A random-field ferromagnet on the NbO net, repeating every 24 sites

The infinite NbO net consists of the integer points (x, y, z) with one or two odd coordinates, with metric R² = x² + y² + z². Spins σ = ±1 have H = −Σ J σσ′ − Σ η σ, with bonds on the pairs at R² = 1. The couplings have periods (2,2,2), (2,−2,2) and (−2,2,2). A cell's sites are a (1,0,0), b (0,1,0), c (2,−1,1), d (0,0,1), e (1,0,1), f (0,1,1), g (2,1,1), h (−1,2,1), i (1,2,1), j (1,−1,2), k (1,0,2), l (3,0,2), m (−1,1,2), n (0,1,2), o (1,1,2), p (2,1,2), q (1,2,2), r (0,3,2), s (0,0,3), t (2,0,3), u (2,1,3), v (0,2,3), w (1,2,3), x (1,1,4). Two letters name a bond, which may cross into the next cell. Unless listed, J = 1 and η = 0.

Sample 1: η = −1 on u; η = 1 on p; η = −2 on r; η = 2 on f, v; η = −3 on l, m; η = 3 on j, k; η = −4 on a, t.
Sample 2: η = −1 on a, p, x; η = 1 on f; η = −2 on i; η = 2 on r; η = −3 on b, e, j, s; η = 3 on v; η = −4 on n, q; η = 4 on g, w.
Sample 3: η = −1 on o; η = 1 on w; η = −2 on g, i, u; η = 2 on l, r, s; η = −3 on v; η = 3 on e, j, x; η = −4 on f; η = 4 on h, q.
Sample 4: η = −1 on d, m, r; η = 1 on a; η = −2 on i, l, u, w; η = 2 on f; η = −3 on j, t, v; η = 3 on b, e, k, o; η = −4 on c, q; η = 4 on p, s.

Bound each sample's ground-state energy per cell, E₀, over all configurations of the infinite lattice.

Per cell, E = −S + 2W, where S is the sum of the strengths |J| and |η|, and W is that sum over the broken (positive) terms. A path of bonds between opposite fields, written [a…b], must break a bond or an end's field. If such paths are weighted so that those through each term add to at most its strength, their total weight is at most W. Those tried here repeat no letter and have at most 6 terms.

Sample 1 has S = 76. Its shortest candidates have 3 terms ([ft], [jr], [mp], [pu]), and the best weights give W ≥ 3. Breaking ft, jr, p in every cell (a single letter is a field) would pay for these, but gives [ahk] no break. Allowing up to 4, 5 terms (20, 64 candidates) gives 8, 11.
The certificate puts weight 1 on [ft], [jr], [mp], [aek], [fdu], [kht], [lwv], [rgv], [axbj], [jqit], [konm]. So E₀ ≥ −76 + 2·11 = −54.
Setting σ = +1 only on j, k breaks bj, ek, hk, jq, jr, ko, f, p, v, so W = 11 and E₀ = −54. The shortest paths proved 27% of W.

Sample 2 has S = 87. Its shortest candidates have 3 terms ([bf], [ev], [fn], [gp], [gs], [jr], [qw], [rx]), and the best weights give W ≥ 7. Breaking ev, gp, gs, jr, qw, rx, f in every cell would pay for these, but gives [bcv] no break. Allowing up to 4, 5 terms (36, 116 candidates) gives 10, 11.
The certificate puts weight 1 on [bf], [ev], [gp], [gs], [qw], [rx], [edw], [grj], [ilw], [ncv], [itur]. So E₀ ≥ −87 + 2·11 = −65.
Setting σ = +1 only on g, r, v, w breaks cv, dw, ev, gp, gs, jr, lw, qw, ru, rx, f, so W = 11 and E₀ = −65. The shortest paths proved 64% of W.

Sample 3 has S = 86. Its shortest candidates have 3 terms ([ev], [gr], [gs], [il], [iq], [is], [oq], [ru], [vw]), and the best weights give W ≥ 8. Breaking ev, gr, gs, oq, ru, vw, i in every cell would pay for these, but gives [edf] no break. Allowing up to 4, 5 terms (40, 113 candidates) gives 13, 14.
The certificate puts weight 1 on [ev], [gr], [gs], [iq], [il], [oq], [ru], [vw], [edf], [fbx], [fth], [scv], [fnml], [qwdu]. So E₀ ≥ −86 + 2·14 = −58.
Setting σ = +1 on the whole cell breaks f, g, i, o, u, v, so W = 14 and E₀ = −58. The shortest paths proved 57% of W.

Sample 4 has S = 99. Its shortest candidates have 3 terms ([am], [bc], [bj], [cs], [de], [df], [ev], [ft], [is], [jk], [mp], [oq], [pu]), and the best weights give W ≥ 11. Breaking bc, bj, cs, ev, ft, is, jk, oq, pu, d, m in every cell would pay for these, but gives [aml] no break. Allowing up to 4, 5 terms (68, 221 candidates) gives 18, 19.
The certificate puts weight 1 on [bj], [bc], [cs], [de], [ev], [ft], [is], [jk], [mp], [oq], [pu], [axl], [bxr], [cno], [fdu], [pgv], [sht], [eaml], [jrgs]. So E₀ ≥ −99 + 2·19 = −61.
Setting σ = +1 only on a, e, g, h, k, o, p, s breaks am, ax, cs, de, ev, gr, gv, ht, is, jk, mp, no, oq, pu, b, f, so W = 19 and E₀ = −61. The shortest paths proved 58% of W.

All this took 0.2 s, with the cell's paths already listed.